Choosing moments to bound the energy of a C₁₂H₁₀ non-Kekulé diradical with two squares in the Hubbard model

The molecule is C₁₂H₁₀, with the SMILES [CH2]C(=C)C1=CC2=C1C(C([CH2])=C)=C2. Its 12 carbons, numbered in that order, have one π orbital each, and the 13 bonds are 1–2–3, 4–5–…–10, 2–4, 4–7, 6–12, 8–12 and 9–11. The Hamiltonian is H = −t Σ hᵢⱼ + U Σ nᵢ↑nᵢ↓, where hᵢⱼ = Σσ (c†ᵢσ cⱼσ + h.c.) hops along a bond. Here t = 1 and U = 1.5, so energies are in units of t.

E₀ is the lowest energy of this finite lattice model with 12 π electrons. Which of 12 families of constraints raise a lower bound on it most cheaply?

Bounds are rounded outwards (lower ones down, upper ones up), and in the table of candidates, shares between 1.5% and 2% are rounded down. Unless stated otherwise, gaps and percentages come from the printed numbers.

The Hückel levels are ±2.576, ±1.848, ±1.494, ±0.765, ±0.368 and 0 (twice), so 12 free electrons leave an open shell, with two in the two orbitals at 0, at a total of −14.10. With the interaction, the best determinant found, with Sᶻ = 1, gives E₀ ≤ −10.0964, and a Lanczos vector of spin 1 over 853,776 determinants gives E₀ ≤ −10.5045. Their difference, 0.4081, serves as the correlation energy.

A ground state makes the matrix ⟨A†B⟩ positive semidefinite for A, B in any list of operators, and has ⟨A†(Σnᵢ − 12)⟩ = 0, so the least ⟨H⟩ under these conditions is a lower bound. The first list has 1, cᵢσ, nᵢ, nᵢ↑nᵢ↓, cᵢ↑cᵢ↓, the spins Sᵢ and their adjoints. Averaging over spin rotations, particle–hole conjugation and the eight permutations of the atoms that preserve H leaves 123 unknown moments, and the bound is −14.1002, which up to rounding is no better than dropping the interaction. No state has the optimal moments found. They make atom 2 empty, single and double with probabilities p₀ = 0.000, p₁ = 1.000 and p₂ = 0.000, for which Cauchy–Schwarz limits √(⟨h₁₂⟩² + ⟨h₂₃⟩² + ⟨h₂₄⟩²) to √(8p₁)(√p₀ + √p₂) = 0.00, yet they have √(1.303² + 1.303² + 0.757²) = 1.99.

At atom 2 the equations of motion are
  [c₂↑, H] = −c₁↑ − c₃↑ − c₄↑ + 1.5n₂↓c₂↑,
  [n₂↓c₂↑, H] = 1.5n₂↓c₂↑ − (n₂↓c₁↑ − S⁻₂c₁↓ + c†₁↓c₂↑c₂↓) − (n₂↓c₃↑ − S⁻₂c₃↓ + c†₃↓c₂↑c₂↓) − (n₂↓c₄↑ − S⁻₂c₄↓ + c†₄↓c₂↑c₂↓).
They suggest some of these 12 candidates, each taken together with adjoints, spin-rotated images and i ↔ j:
- Hubbard operators: nᵢ↓cᵢ↑ on the 12 atoms
- spin-flip hops: c†ᵢ↑cⱼ↓ on the 13 bonds
- triplet pairs: cᵢ↑cⱼ↑ on the 13 bonds
- spin-dressed electrons: Sᶻᵢcⱼ↑ + S⁻ᵢcⱼ↓ on the 13 bonds
- charge-dressed electrons: nᵢcⱼ↑ on the 13 bonds
- pair-dressed holes: c†ⱼ↓cᵢ↑cᵢ↓ on the 13 bonds
- spin-3/2 operators: S⁺ᵢcⱼ↓ on the 13 bonds
- electron triples: cᵢ↑cᵢ↓cⱼ↑ on the 13 bonds
- distant pair dressings: c†ₖ↓cᵢ↑cᵢ↓ on the 16 pairs i, k two bonds apart
- distant hops: c†ᵢσ cₖσ′ on the 16 pairs i, k two bonds apart
- two-site density matrices: ρ ⪰ 0 on the 13 bonds
- four-site density matrices: ρ ⪰ 0 on the 28 connected sets of four

Each round tries every candidate left. The table gives the share of the remaining gap that it closes, and in brackets the moments that it adds. Of those that close at least 2% and a third of the round's largest share, the best per added moment is kept. A row ends when its family is kept, and too large means over 3500 moments. We stop after six rounds. Figures for sets whose bounds aren't printed use unrounded values.

candidate | round 1 | round 2 | round 3 | round 4 | round 5 | round 6
Hubbard operators | 85% (34) | 78% (28)
spin-flip hops | 0% (62) | 16% (62) | 4% (62) | 11% (62) | <0.1% (62) | 1% (41)
triplet pairs | 0% (31) | 0% (31) | 0% (31) | 0% (31) | 0% (31) | 0% (10)
spin-dressed electrons | 0% (100) | 44% (94) | 60% (139)
charge-dressed electrons | 53% (100) | 33% (94) | 16% (139) | 13% (217) | 7% (217) | 6% (194)
pair-dressed holes | 45% (87) | 22% (87) | 11% (132) | 12% (227) | 6% (227) | 6% (217)
spin-3/2 operators | 0% (72) | 10% (66) | 0% (66) | 14% (39)
electron triples | 0% (72) | 8% (66) | 0% (66) | 0% (66) | 0% (66) | 0.5% (56)
distant pair dressings | 0% (143) | 6% (143) | 13% (195) | 9% (311) | 8% (311) | 13% (283)
distant hops | 0% (275) | 10% (275) | 1.8% (262) | 20% (239) | 10% (239)
two-site density matrices | 30% (6)
four-site density matrices | too large | too large | too large | too large | too large | too large

round | added | moments | largest block | seconds for the kept set | E₀ ≥ | gap/correlation energy
1 | two-site density matrices | 129 | 7 | 0.06 | −13.0116 | 614%
2 | Hubbard operators | 157 | 12 | 0.05 | −11.0614 | 136%
3 | spin-dressed electrons | 296 | 24 | 0.08 | −10.7274 | 55%
4 | spin-3/2 operators | 335 | 24 | 0.1 | −10.6953 | 47%
5 | distant hops | 574 | 24 | 0.2 | −10.6771 | 42%
6 | distant pair dressings | 857 | 37 | 0.5 | −10.6547 | 37%

The spin-dressed electrons work together with the two-site density matrices: they raise the bound by under 0.001 in round 1, but by 1.100 in round 2. Once the Hubbard operators are in, the gain from charge-dressed electrons falls from 0.834 to 0.091. Leaving one family out of the final set multiplies its gap by 1.00 (two-site density matrices), 7.2 (Hubbard operators), 3.1 (spin-dressed electrons), 1.02 (spin-3/2 operators), 1.17 (distant hops) and 1.15 (distant pair dressings).

Here are some uncertified moments of the optima found, beside the symmetry-averaged trial state's. Spin correlations are left out where the energy needn't fix them yet.

moment | round 1 | round 2 | round 6 | trial state
⟨n₁↑n₁↓⟩ | 0.053 | 0.084 | 0.115 | 0.123
⟨n₂↑n₂↓⟩ | 0.053 | 0.192 | 0.200 | 0.203
⟨n₄↑n₄↓⟩ | 0.053 | 0.164 | 0.187 | 0.199
⟨n₅↑n₅↓⟩ | 0.068 | 0.147 | 0.168 | 0.186
⟨n₆↑n₆↓⟩ | 0.068 | 0.153 | 0.183 | 0.192
⟨h₁₂⟩ | 1.236 | 1.245 | 1.221 | 1.241
⟨h₂₄⟩ | 0.920 | 0.788 | 0.816 | 0.753
⟨h₄₅⟩ | 0.914 | 0.978 | 0.926 | 0.917
⟨h₄₇⟩ | 1.230 | 1.112 | 1.181 | 1.233
⟨h₅₆⟩ | 1.373 | 1.210 | 1.278 | 1.318
⟨S₁·S₂⟩ | – | – | −0.230 | −0.234
⟨S₂·S₄⟩ | – | – | −0.111 | −0.072
⟨S₄·S₅⟩ | – | – | −0.135 | −0.119
⟨S₄·S₇⟩ | – | – | −0.221 | −0.216

The mean occupations per one-electron orbital, each rounded on its own, are:

level | round 1 | round 2 | round 6 | trial state
−2.576 | 1.999 | 1.990 | 1.983 | 1.981
−1.848 | 1.999 | 1.980 | 1.974 | 1.970
−1.494 | 1.986 | 1.970 | 1.964 | 1.959
−0.765 | 1.999 | 1.898 | 1.909 | 1.929
−0.368 | 1.986 | 1.700 | 1.823 | 1.886
0.000 | 1.000 | 1.000 | 1.000 | 1.000
0.368 | 0.014 | 0.300 | 0.177 | 0.114
0.765 | 0.001 | 0.102 | 0.091 | 0.070
1.494 | 0.013 | 0.030 | 0.036 | 0.041
1.848 | 0.001 | 0.020 | 0.026 | 0.030
2.576 | 0.001 | 0.010 | 0.017 | 0.019

With the multipliers checked in interval arithmetic, the families kept give −10.6547 ≤ E₀ ≤ −10.5045. For other values of U, here is the bracket with the first list and Hubbard operators, and the share of it that one more family closes. Families that would need 1800 moments or more in the original model are left out.

U | 1 | 2 | 4 | 8 | 16
E₀ ≤ | −11.586 | −9.535 | −6.673 | −3.934 | −2.092
E₀ ≥ | −11.934 | −10.296 | −7.973 | −5.311 | −3.046
spin-flip hops | 0% | 0% | 0% | 0% | 0%
triplet pairs | 0% | 0% | 0% | 0% | 0%
spin-dressed electrons | 61% | 59% | 58% | 58% | 61%
charge-dressed electrons | 13% | 13% | 14% | 17% | 16%
pair-dressed holes | 10% | 8% | 6% | 4% | 2%
spin-3/2 operators | 0% | 0% | 0% | 0% | 0%
electron triples | 0% | 0% | 0% | 0% | 0%
distant pair dressings | 17% | 8% | 3% | 1% | 0.1%
distant hops | 0% | 0% | 0% | 0% | 0%
two-site density matrices | 0% | 0% | 0% | 0% | 0%